Relaxation rate of a kinetically constrained spin chain

In equilibrium the sites of an infinite chain independently hold 0 or 1, with probabilities 1/4 and 3/4. Site i is redrawn at rate 1 in the surroundings 0·00, 0·10, 0·11, 1·10, 1·11 (the dot is site i), and is frozen otherwise. Bound the generator's gap Δ.

All bounds are rounded outwards (lower ones down, upper ones up). The percentage width comes from the printed bounds, as does the percentage after “at least”, which is rounded down.

Minus the generator is H = Σhᵢ, where hᵢ = g(1 − average over site i), and the rate g depends on the context, which is written with a dot for that site. A site with 11 on its right is always mobile, so that string can spread to free any site, and only constants are invariant.

On 2 free sites (in parentheses) between fixed ones, the nonzero blocks of H are
0(00,01,10,11)00: [[6,−3,−3,0], [−1,4,0,−3], [−1,0,1,0], [0,−1,0,1]]/4, characteristic polynomial x(x − 1)(4x² − 8x + 1), eigenvalues 0, (2 − √3)/2, 1, (2 + √3)/2
0(00,10)01 (and 2 more with this spectrum): [[3,−3], [−1,1]]/4, eigenvalues 0, 1
0(00,01,10,11)10 (and 3 more with this spectrum): [[3,−3,0,0], [−1,4,0,−3], [0,0,3,−3], [0,−1,−1,2]]/4, eigenvalues 0, 1/2, 1, 3/2
1(00,01,11)00: [[3,−3,0], [−1,4,−3], [0,−1,1]]/4, characteristic polynomial x(16x² − 32x + 13), eigenvalues 0, (4 − √3)/4, (4 + √3)/4

On 3 free sites, the slowest blocks of H are
0(000,001,010,011,100,101,110,111)00: [[9,−3,−3,0,−3,0,0,0], [−1,4,0,−3,0,0,0,0], [−1,0,4,0,0,0,−3,0], [0,−1,0,4,0,0,0,−3], [−1,0,0,0,4,−3,0,0], [0,0,0,0,−1,4,0,−3], [0,0,−1,0,0,0,1,0], [0,0,0,−1,0,−1,0,2]]/4, characteristic polynomial x(16x² − 32x + 13)(256x⁵ − 1536x⁴ + 3200x³ − 2776x² + 879x − 32), eigenvalues 0, 0.0416, (4 − √3)/4, 0.656, 1.12, …
0(000,010,100,110)01: [[6,−3,−3,0], [−1,4,0,−3], [−1,0,1,0], [0,−1,0,1]]/4, characteristic polynomial x(x − 1)(4x² − 8x + 1), eigenvalues 0, (2 − √3)/2, 1, (2 + √3)/2
1(000,001,010,011,100,101,110,111)00: [[6,−3,−3,0,0,0,0,0], [−1,4,0,−3,0,0,0,0], [−1,0,4,0,0,0,−3,0], [0,−1,0,4,0,0,0,−3], [0,0,0,0,3,−3,0,0], [0,0,0,0,−1,4,0,−3], [0,0,−1,0,0,0,1,0], [0,0,0,−1,0,−1,0,2]]/4, characteristic polynomial x(x − 1)(256x⁶ − 1536x⁵ + 3488x⁴ − 3712x³ + 1842x² − 356x + 9), eigenvalues 0, 0.0295, 0.439, 0.655, 1, …

A short certificate, checked exactly, is M = 0.22{h₁,h₂} + 0.52{h₂,h₃} + 0.26{h₃,h₄} + 0.8{h₁,h₃} + 0.2{h₂,h₄} + {h₁,h₄} + ΣᵢΣ_P aᵢ(P) Pᵢ ≥ 0, where h = ΣP, with one projector P for each context:
context | a₁, a₂, a₃, a₄ | 1 − Σa
0·00 | −0.28, 0.48, 0.52, 0.18 | 0.1
0·10 | 0.1, 0.4, 0.3, 0.1 | 0.1
0·11 | 0.24, 0.28, 0.28, 0.1 | 0.1
1·10 | 0.2, 0.4, 0.2, 0.1 | 0.1
1·11 | 0.1, 0.49, 0.28, 0.03 | 0.1
The anticommutators have total weight 1 at each distance up to 3, as in H², and farther terms commute and have products ≥ 0. So the translates of M add up to at most H² − 0.1H, and Δ ≥ 0.1.

Upper bounds. A test function Σₓe^(ikx)uₓ gives Δ ≤ f/S, its Dirichlet form over its variance, per site. Below, [w] is 1 where the string w occurs and 0 elsewhere. For u = [10] at k = π, f sums probability × rate × |change|² over one direction of each move that contributes: 0(1→0)00 3/256 × 1/4 × 1; 1(1→0)1 27/64 × 1/4 × 1. S is the Fourier sum of the covariances at all distances, and both come from unrounded values. The best few distinct bounds from each length of string, with k the best multiple of π/2 or π/3 for each u:
u | mean | covariance at distance 0, 1, … | k | S | f | Δ ≤
[0] | 1/4 | 3/16 | 0 | 3/16 | 147/1024 | 49/64
[00] | 1/16 | 15/256, 3/256 | 0 | 21/256 | 3/64 | 4/7
[10] | 3/16 | 39/256, −9/256 | π | 57/256 | 111/1024 | 37/76
[100] | 3/64 | 183/4096, −9/4096, −9/4096 | π | 183/4096 | 111/4096 | 37/61
[110] | 9/64 | 495/4096, −81/4096, −81/4096 | π | 495/4096 | 153/2048 | 34/55
[1000] | 3/256 | 759/65536, −9/65536, −9/65536, −9/65536 | π | 777/65536 | 303/32768 | 202/259
[10001] | 9/1024 | 0.00871, −0.0000772, −0.0000772, −0.0000772, … | π | 0.00892 | 0.00898 | 1.01
[110001] | 27/4096 | 0.00655, −0.0000435, −0.0000435, −0.0000435, … | π/2 | 0.00655 | 0.00781 | 1.20
Optimizing u on 2, 3, 7, 9 sites (2, 4, 64, 256 parameters, 0.4 s) gives Δ ≤ 0.435, 0.341, 0.314283, 0.314280 at k = π.

Lower bounds. Let εₘ be the least nonzero level of m consecutive terms with the worst fixed boundary. Terms more than 2 apart commute, so their products are ≥ 0, and ‖h‖ ≤ 1. Squaring the block and adding its translates, as Knabe did, then gives Δ ≥ (mεₘ − 2²)/(m − 2), which no length below makes positive. More flexibly, a semidefinite program makes Σᵢⱼhᵢhⱼ/(m − |i − j|) − γΣhᵢ/m + Y⊗1 − 1⊗Y ≥ 0 on the block, where Y acts on the excited states of m − 1 terms, within each class of strings that they connect. Over all translates Y cancels and only distant products are missing, so H² ≥ γH and Δ ≥ γ.
m | largest matrix | εₘ ≥ | that boundary | unknowns in Y | γ | seconds
3 | 8 | 0.0295 | 1…00 | 36 | fails (≈ −0.013) | 0.03
4 | 16 | 0.0295 | 1…01 | 189 | 0.3067 | 0.09
5 | 32 | 0.0327 | 1…01 | 832 | 0.31390 | 0.5
6 | 64 | 0.0329 | 1…01 | 3456 | 0.314239 | 9
7 | 128 | 0.0329 | 1…01 | – | not run | 0.05
8 | 256 | 0.0329 | 1…01 | – | not run | 0.2

What mattered at m = 5. Each version of that inequality is limited by a worst block state (uncertified), whose products at distance 0, 1, … add up to about the best γ, in units of its energy. With Y = 0 it has <1, 16, 53, 31, ≈0% of its energy on successive terms, whereas Y forces equal shares.
version | % of its energy in the leading contexts | products by distance | γ
Y = 0 | 0·00: 78, 0·10: 15, 1·10: 5, 1·11: 2, the rest: <1 | 1.000, −1.260, 0.069, 0.006, ≈0 | none
no products beyond distance 2 | 0·11: 40, 1·11: 36, 0·10: 11, 0·00: 8, the rest: 5 | 1.000, −0.717, −0.013 | 0.270
full | 1·11: 43, 0·11: 34, 0·10: 11, 0·00: 7, the rest: 5 | 1.000, −0.726, 0.011, 0.026, 0.003 | 0.31390

So 0.314239 ≤ Δ ≤ 0.314280, a width of 0.013% of the upper bound. The level ε₈ ≤ 0.0330, with ≈0, ≈0, ≈0, 1, 16, 52, 31, ≈0% of its energy on successive terms, lies at least 89% below Δ: the ends put it inside the bulk gap.